Particular solutions in a notched heptagon

The vertices are A(0, 0), B(5, 0), C(3, 2), D(6, 2), E(5, 3), F(1, 3) and G(0, 2), anticlockwise. Enclose the lowest eigenvalues of the continuum −∇² with hard walls.

Bounds are rounded outwards (lower ones down, upper ones up), and the relative error ε is rounded up.

In polar coordinates about a corner, with θ = 0 on the next side and continuous across the polygon, write [ν] = J_ν(1.41r) sin νθ. If ν is a multiple of 180°/angle, this vanishes on both adjacent sides. The sum u of the terms below solves −∇²u = 1.41²u exactly, and is fitted to be small on the walls. Every fit starts from an accurate finite-element estimate of the level.

corner | angle | terms | r, θ at (1.5, 1.5) | value there
A | 90° | 1.42[2] + 0.69[4] | 2.121, 45.0° | 0.6900
B | 45° | −1.63[4] | 3.808, 21.8° | −0.6503
C | 315° | 0.88[4/7] − 0.4[8/7] − 0.32[12/7] + 0.2[16/7] + 0.31[20/7] − 0.4[24/7] + 0.92[4] | 1.581, 198.4° | 0.6875
D | 45° | −0.28[4] | 4.528, 51.3° | 0.0357
E | 135° | 0.52[4/3] + 0.53[8/3] | 3.808, 23.2° | 0.0064
F | 135° | −0.09[4/3] + 0.81[8/3] | 1.581, 63.4° | −0.0129
G | 135° | 0.5[4/3] + 0.6[8/3] | 1.581, 71.6° | 0.2431

side | u at its midpoint, corner by corner | proved bound on its size along the side
AB | −0.092 + 0.095 − 0.097 − 0.040 + 0.121 = −0.013 | 0.042
BC | 0.081 + 0.041 + 0.251 − 0.202 − 0.175 = −0.004 | 0.043
CD | −0.2039 + 0.1623 + 0.2509 − 0.1314 − 0.0675 = 0.0104 | 0.017
DE | −0.115 − 0.253 + 0.101 + 0.032 + 0.202 = −0.033 | 0.037
EF | −0.340 + 0.457 + 0.194 − 0.092 − 0.247 = −0.028 | 0.068
FG | 0.136 − 0.131 + 0.094 + 0.005 − 0.040 = 0.064 | 0.068
GA | −0.125 + 0.095 − 0.038 − 0.127 + 0.231 = 0.036 | 0.054

On the disc of radius 1.4 about (1.5, 1.5), the angular mean of u is 1.000 J₀(1.41r), whose square integrates to 1.000²π×1.4²(J₀² + J₁²), with J₀ = 0.239 and J₁ = 0.578 at the rim. So ‖u‖ ≥ 1.55. Then ε = (wall maximum)√area/‖u‖ ≤ 0.068√13/1.55 ≤ 0.16, and Moler–Payne puts a level between 1.41²/(1 ± ε), in [1.71, 2.37]. It is λ₁, since finite elements prove λ₂ ≥ 4.50. Longer sums, with the wavenumber refitted, give:

terms | relative error ε | lower | upper | time
24 | 0.019 | 2.001 | 2.080 | 0.4 s
32 | 0.0064 | 2.026 | 2.053 | 0.6 s
40 | 0.0020 | 2.0357 | 2.0439 | 0.6 s
48 | 0.00071 | 2.0383 | 2.0413 | 0.8 s

With one corner left out and all 40 terms placed at the others, ε is useless without C (ν = 4/7), 0.026 without F (ν = 4/3), 0.023 without G (ν = 4/3), 0.0026 without E (ν = 4/3), 0.0018 without A (ν = 2), 0.0016 without D (ν = 4) and 0.0015 without B (ν = 4).

Higher levels are enclosed in the same way, and numbered by finite-element bounds on their neighbours.

level | the one before ≤ | the next ≥ | ε, 48 terms | enclosure
2 | 2.04 | 5.25 | 0.0014 | 4.542 to 4.556
3 | 4.55 | 7.47 | 0.0020 | 5.319 to 5.342
4 | 5.34 | 8.49 | 0.00087 | 7.577 to 7.591